Stability against breakup of a biexciton with hole masses 10 and 5 and electron masses 1.5 and 1

Four point charges move in continuous three-dimensional space, with H = Σ pᵢ²/2mᵢ + Σᵢ<ⱼ qᵢqⱼ/rᵢⱼ and ħ = 1. Particles 1 to 4 have charges +1, +1, −1, −1 and masses 10, 5, 1.5, 1. E is the bottom of the spectrum, at zero total momentum. Labels such as 13 name groups of particles. Is there a bound state, and by how much?

All bounds are rounded outwards (lower ones down, upper ones up), with T and the required −V rounded up. Percentages come from the printed numbers and, except the first trial function's, are rounded down.

By the HVZ theorem the continuum starts at the lowest breakup into two fragments. A trial energy proves binding only against lower bounds on those. A fragment with no attraction counts as 0, and a pair with attraction −g/r and ν = 1/mᵢ + 1/mⱼ has −g²/(2ν). Triples are bounded below by a verified local energy (Barta) or by their pairs. Upper bounds come from Gaussians or from their own breakups. Rounded outwards:
13: g = 1, ν = 23/30, energy [−0.65218, −0.65217]
14: g = 1, ν = 1.1, energy [−0.45455, −0.45454]
23: g = 1, ν = 13/15, energy [−0.57693, −0.57692]
24: g = 1, ν = 1.2, energy [−0.41667, −0.41666]
123: [−0.67468, −0.67077], at least 2.8% below its pair 13
124: [−0.47969, −0.47779], at least 5.1% below its pair 14
134: [−0.65325, −0.65217], not shown to be below its pair 13
234: [−0.57788, −0.57692], not shown to be below its pair 23

The breakups are:
fragments | their charges | energy
13 + 24 | 0, 0 | [−1.06885, −1.06883]
14 + 23 | 0, 0 | [−1.03148, −1.03146]
123 + 4 | +1, −1 | [−0.67468, −0.67077]
134 + 2 | −1, +1 | [−0.65325, −0.65217]
234 + 1 | −1, +1 | [−0.57788, −0.57692]
124 + 3 | +1, −1 | [−0.47969, −0.47779]
12 + 34 | +2, −2 | 0
The lowest is 13 + 24.

A first trial function is exp(−Σ aᵢⱼrᵢⱼ²), with a₁₃ = 0.48, a₁₄ = 0.0016, a₂₃ = 0.0025, a₂₄ = 0.20 and the rest zero. Its kinetic energy is (3/2)Σaν ≈ (3/2)(0.48 × 23/30 + 0.0016 × 1.1 + 0.0025 × 13/15 + 0.20 × 1.2) ≈ 0.918. Each ⟨1/r⟩ is √(8/(πΩ)), where Ω is the pair's resistance in a network of conductances aᵢⱼ: Ω₁₂ = 245.4, Ω₁₃ = 2.079, Ω₁₄ = 246.5, Ω₂₃ = 245.0, Ω₂₄ = 4.976, Ω₃₄ = 246.1. The potential energy is 0.1019 − 1.107 − 0.1016 − 0.1019 − 0.7154 + 0.1017 ≈ −1.822. The total, about −0.904, is 15% short of −1.06885.

Sums of such Gaussians, with every aᵢⱼ locally optimized as a random search adds terms, under a growing cap on their widths, give in ball arithmetic the upper bounds U. Margins are relative, and rounded down.
Gaussians | U | margin below −1.06885 | seconds
1 | −0.903 | −15.6% | 0.05
3 | −1.032 | −3.45% | 0.2
8 | −1.062 | −0.641% | 0.5
20 | −1.10381 | 3.27% | 0.9
60 | −1.11339 | 4.16% | 2.0
200 | −1.11454 | 4.27% | 8.4
With one Gaussian, this search didn't improve on the function above.

U first passes −1.06885 with 20 Gaussians. The system is bound, by at least 0.0456. A separate splitting of H into triples gives E ≥ −1.3084, so the binding energy is at most 0.240.

In the last trial state (⟨1/r⟩ is rounded so as to raise the energy, and ⟨r⟩ is uncertified):
pairs | qᵢqⱼ | ⟨1/r⟩ | ⟨r⟩ | ⟨r⟩ of the pair alone
12 | +1 | 0.54927 | 2.22 | –
13 | −1 | 1.0482 | 1.51 | 1.15
14 | −1 | 0.68631 | 2.21 | 1.65
23 | −1 | 0.81129 | 1.94 | 1.30
24 | −1 | 0.72268 | 2.05 | 1.80
34 | +1 | 0.49016 | 2.67 | –
Its potential energy is thus V ≤ −2.2290, and its kinetic energy is found to be T ≤ 0.82124/m₁ + 0.59001/m₂ + 0.79303/m₃ + 0.38574/m₄. For other masses the same state, best dilated, gives E ≤ −V²/(4T). That proves binding if it's below each breakup whose fragments don't have opposite charges, since a 1/r tail binds any that do. For example:
change | T | E ≤ | those breakups ≥ | verdict
m₁ × 0.8 | 1.1351 | −1.0942 | −1.0483 (13 + 24) | bound
m₁ × 1.25 | 1.0982 | −1.1310 | −1.0864 (13 + 24) | bound
m₂ × 0.8 | 1.1441 | −1.0856 | −1.0522 (13 + 24) | bound
m₂ × 1.25 | 1.0910 | −1.1385 | −1.0833 (13 + 24) | bound
m₃ × 0.8 | 1.2468 | −0.9962 | −0.9524 (13 + 24) | bound
m₃ × 1.25 | 1.0089 | −1.2311 | −1.2062 (13 + 24) | bound
m₄ × 0.8 | 1.2110 | −1.0256 | −0.9971 (13 + 24) | bound
m₄ × 1.25 | 1.0375 | −1.1972 | −1.1522 (13 + 24) | bound
At the original masses it's enough that −V ≥ 2.1830 > √(4 × 1.1146 × 1.06885). The repulsions add up to at most 1.040 and can only raise thresholds, so they could all be 4.4% stronger.

Suppose that only one level of the trial state's symmetry lay below ρ = −1.06885, which isn't proved. With the state's variance of 0.0537 and ρ − U ≥ 0.0456, Temple's inequality would give E ≥ −1.114541 − 0.0537/0.0456 ≥ −2.30, no better than −1.3084. A further calculation, which weights the residual by the inverse kinetic energy (Lehmann and Goerisch), would give −1.11826. Without the hypothesis, this shows only that some level lies between that value and ρ.